One electron on the bare nuclei of C₂H₄ClF (SMILES CC(F)Cl)

The 8 nuclei of C₂H₄ClF are fixed by this idealized Z-matrix, in bohr and degrees:
C1
C2 C1 2.85
F3 C2 2.55 C1 109
Cl4 C2 3.35 C1 111 F3 −120
H5 C1 2.05 C2 111 F3 60
H6 C1 2.05 C2 110 F3 −60
H7 C1 2.05 C2 112 F3 180
H8 C2 2.05 C1 111 H5 180
One nonrelativistic electron in ℝ³ has H = −½Δ − Σ Zᵢ/rᵢ in atomic units. We enclose the deepest levels of this ion, C₂H₄ClF⁴¹⁺.

Bounds are rounded outwards (lower ones down, upper ones up). Percentages come from the printed numbers.

Near a nucleus Z, the other 7 attract by Φ + U₁ + U₂ + …, where the multipole Uₗ has the angular mean square (Mₗrˡ)²/(2l+1), so M₁ is the field. Its 1s level should be near e = −Z²/2 − Φ. Distances are shown rounded, but all sums use them unrounded.
F3: Φ = 6/4.40 + 6/2.55 + 17/4.82 + 1/4.93 + 1/4.91 + 1/6.19 + 1/3.75 ≈ 8.075, so e ≈ −48.575. The fields, 0.92 from C2, 0.73 from Cl4, 0.31 from C1, 0.071 from H8 and 3 more, combine to M₁ = 1.89; M₂ = 0.473 and M₃ = 0.143.
Cl4: Φ = 6/5.12 + 6/3.35 + 9/4.82 + 1/5.51 + 1/6.94 + 1/5.54 + 1/4.43 ≈ 5.561, so e ≈ −150.061. The fields, 0.53 from C2, 0.39 from F3, 0.23 from C1, 0.051 from H8 and 3 more, combine to M₁ = 1.19; M₂ = 0.254 and M₃ = 0.058.

Cutting space into disjoint balls and their exterior, with Neumann conditions, lowers every level. For a nucleus alone in a ball of radius d, the slopes of hydrogen's regular s and p solutions at Zd give floors, in units of Z²: Cl (d = 0.9) has its first two levels above −0.501×289 and −0.126×289; F (d = 1.1) has its first two levels above −0.501×81 and −0.142×81; C (d = 0.7) has no level under −0.522×36; H (d = 0.6) has no level under −2.557. In Cl4's ball the others attract by at most Σ Z/(distance − 0.9) ≈ 6/4.22 + 6/2.45 + 9/3.92 + 1/4.61 + 1/6.04 + 1/4.64 + 1/3.53, which rounds up to 7.1. The exterior's potential is harmonic, so it is lowest on some ball's surface. For each ball, here are that attraction, the floors under its first two levels, and the floor under the potential on its surface.
ball | others | first | second | surface
C1 | 11.6 | −30.4 | – | −20.2
C2 | 15.8 | −34.6 | – | −24.4
F3 | 11.7 | −52.3 | −23.3 | −19.9
Cl4 | 7.1 | −151.9 | −43.6 | −26.0
H8 (the worst H) | 13.9 | −16.5 | – | −15.6
So at most 2 levels lie under ρ = −43.6, set by Cl4's second level, and the ground energy is at least −151.9, against −882 for the united atom. The balls tried give no ρ a full hartree above the 1s levels of C, so those aren't enclosed.

With that count, Temple's lower bound lies about σ²/(−43.6 − e) under the energy of a trial function with variance σ². A plain 1s has σ² ≈ M₁²/Z² + 9M₂²/2Z⁴ + 45M₃²/Z⁶. The factor 1 + Σ Uₗ(1/(lZ²) + r/((l+1)Z)), over l ≤ L, cancels those multipoles and gains about 9M₁²/4Z⁴ + 15M₂²/2Z⁶ + 525M₃²/8Z⁸.
F3: σ² ≈ 1.89²/81 + 0.473²/1458 + 0.143²/11810 ≈ 0.044, and with every remainder bounded it is at most 0.045, costing 0.045/4.98 = 0.0090. Polarizing gains 0.0012 + 3.2×10⁻⁶ + 3.1×10⁻⁸, and leaves σ² ≤ 0.00022, 1.4×10⁻⁵, 1.2×10⁻⁵ for L = 1, 2, 3.
Cl4: σ² ≈ 1.19²/289 + 0.254²/18560 + 0.058²/536390 ≈ 0.0049, and with every remainder bounded it is at most 0.0049, costing 0.0049/106 = 4.6×10⁻⁵. Polarizing gains 3.8×10⁻⁵ + 2.0×10⁻⁸ + 3.2×10⁻¹¹, and leaves σ² ≤ 3.8×10⁻⁶, 1.8×10⁻⁸, 1.1×10⁻⁸ for L = 1, 2, 3.

Lehmann's method treats the 2 functions together: if (H−λ)(H−ρ) is negative on the span of m of them, m levels lie between λ and ρ. Terms between sites are bounded by Cauchy–Schwarz. This and Ritz's upper bounds take 0.2 s of interval arithmetic. The table has each level's enclosure without polarization, its widths before rounding as L grows, and the best enclosure.
level | near | L=0 | widths at L=1, 2, 3 | best | width/Φ
1 | Cl4 | [−150.061019, −150.060972] | 4×10⁻⁸, 2×10⁻¹⁰, 1×10⁻¹⁰ | [−150.061010719, −150.061010718] | 2×10⁻⁸%
2 | F3 | [−48.5838, −48.5748] | 4×10⁻⁵, 2×10⁻⁶, 2×10⁻⁶ | [−48.576039, −48.576037] | 2×10⁻⁵%

To more digits F3's e is in [−48.5748095, −48.5748094], so level 2 lies between 0.00122 and 0.00123 below it. The balls' −151.9 was 1.2% too low.